Building a superpotential for a Coulomb potential with an exponential core, one function at a time

In the continuum in three dimensions, H = −½∇² + V(r) in atomic units, with V(r) = −1/r + 0.5e^(−0.5r). Bound the lowest level E with ℓ = 0 and with ℓ = 1 by factorizing H. Errors are relative to the binding energy.

Bounds are rounded outwards (lower ones down, upper ones up). Errors come from the printed numbers, unless stated otherwise.

For ℓ = 0 and any φ(r), let A = d/dr − 1/r + φ. On reduced radial functions H = ½A†A + L, where L = V + ½(φ′ + 2φ/r − φ²), so E ≥ inf L (Barta), as A†A ≥ 0. If the solution of Au = 0 has a finite norm and energy, it gives the upper bound ⟨L⟩. Maximizing inf L is a convex problem. Of 27 candidate terms, each step adds the one that does best and can be rounded and proved in interval arithmetic, with near ties going to the shorter formula. A few of the others, picked by rank, are compared with it, using unrounded and uncertified optima. The tables give each step's bounds, L at a few radii, and the time to round and prove the lower bound. Errors are measured from the middle of the node count's interval.

1. Alone, 1/(5 + r) leaves an error of 6.8%. Using e^(−0.2r) instead would make it 1.8 times as large, and using a constant instead would make it 14 times as large. With φ = 5.1/(5 + r), L = −1/r + 5.1/(r(5 + r)) + 0.5e^(−0.5r) − 15.555/(5 + r)² ≥ −0.279, tightest at r ≈ 0.98. Here u = r (5 + r)^(−5.1).
2. Adding e^(−0.2r) removes 90% of the error. That gain would be 79% as large with r/√(25 + r²), 61% with r e^(−0.2r) and under 1% with 1/r. With φ = 10.8/(5 + r) − 1.146e^(−0.2r), L = −1/r − 1.146e^(−0.2r)/r + 0.1146e^(−0.2r) + 10.8/(r(5 + r)) − 0.656658e^(−0.4r) + 0.5e^(−0.5r) + 12.3768e^(−0.2r)/(5 + r) − 63.72/(5 + r)² ≥ −0.263, tightest at r ≈ 0.74 and 2.9. Here u = r (5 + r)^(−10.8) exp(−5.73e^(−0.2r)).
3. Adding r/(1 + r²) removes 53% of the error. That gain would be 78% as large with r e^(−r), 50% with 1/(0.5 + r) and under 1% with 1/r. With φ = 10.7/(5 + r) − 1.1387e^(−0.2r) + 0.0166r/(1 + r²), φ′ = −10.7/(5 + r)² + 0.22774e^(−0.2r) − 0.0166(1 + r)(r − 1)/(1 + r²)² and L ≥ −0.26202, tightest at r ≈ 0.25, 0.94 and 2.5.

A validated node count gives −0.2611398 < E < −0.2611397.
step | lower | error | upper | error | L(0.2) | L(0.82) | L(1.7) | L(3.2) | L(7) | time
1 | −0.279 | 6.8% | −0.2564 | 1.8% | −0.219 | −0.278 | −0.273 | −0.249 | −0.175 | 20 ms
2 | −0.263 | 0.71% | −0.261088 | 0.020% | −0.2340 | −0.2629 | −0.2619 | −0.2627 | −0.2394 | 60 ms
3 | −0.26202 | 0.34% | −0.261072 | 0.026% | −0.26188 | −0.26199 | −0.26181 | −0.26153 | −0.2374 | 0.1 s

Refitting without one term multiplies the final unrounded error by 36 (1/(5 + r)), 20 (e^(−0.2r)) and 2.0 (r/(1 + r²)). At step 3 the dual optimum (uncertified), the lowest-energy distribution that these terms can't rule out, puts probabilities 0.060, 0.254 and 0.686 at r ≈ 0.282, 0.852 and 2.60. Its ⟨r⟩ ≈ 2.02 and ⟨V⟩ ≈ −0.572 compare with the true 1.98 and −0.583.

For ℓ = 1, L = V + ½(φ′ + 4φ/r − φ²).

1. Alone, 1/(10 + r) leaves an error of 19%. Using e^(−0.05r) instead would make it 1.1 times as large, and using 1/√r instead would make it 1.2 times as large. With φ = 5/(10 + r), L = −1/r + 10/(r(10 + r)) + 0.5e^(−0.5r) − 15/(10 + r)² ≥ −0.0964, tightest at r ≈ 6.3. Here u = r² (10 + r)⁻⁵.
2. Adding r e^(−0.04r²) removes 66% of the error. That gain would be 92% as large with r e^(−0.5r). With φ = 6.3/(10 + r) − 0.064r e^(−0.04r²), L = −1/r − 0.16e^(−0.04r²) + 0.00256r²e^(−0.04r²) + 12.6/(r(10 + r)) + 0.5e^(−0.5r) − 0.002048r²e^(−0.08r²) + 0.4032r e^(−0.04r²)/(10 + r) − 22.995/(10 + r)² ≥ −0.0865, tightest at r ≈ 4.5 and 9.0. Here u = r² (10 + r)^(−6.3) exp(−0.8e^(−0.04r²)).
3. Adding e^(−0.1r) removes 47% of the error. That gain would be 95% as large with r/√(400 + r²). With φ = 11/(10 + r) − 0.044r e^(−0.04r²) − 0.6e^(−0.1r), φ′ = −11/(10 + r)² + 0.00176(2r² − 25)e^(−0.04r²) + 0.06e^(−0.1r) and L ≥ −0.0841, tightest at r ≈ 4.2 and 9.5.

A validated node count gives −0.081346 < E < −0.081345.
step | lower | error | upper | error | L(2) | L(4.6) | L(7.4) | L(11) | L(20) | time
1 | −0.0964 | 19% | −0.0720 | 11% | −0.0036 | −0.0887 | −0.0947 | −0.0796 | −0.0500 | 20 ms
2 | −0.0865 | 6.3% | −0.0791 | 2.8% | −0.0270 | −0.0864 | −0.0853 | −0.0836 | −0.0545 | 50 ms
3 | −0.0841 | 3.4% | −0.08105 | 0.36% | −0.0534 | −0.0839 | −0.0826 | −0.0829 | −0.0642 | 0.1 s

At step 2 the dual optimum (uncertified), the lowest-energy distribution that these terms can't rule out, puts probabilities 0.44 and 0.56 at r ≈ 4.4 and 9.1. Its ⟨r⟩ ≈ 7.03 and ⟨V⟩ ≈ −0.134 compare with the true 7.82 and −0.130.

These factorizations alone put the excitation energy between 0.1769 and 0.1810.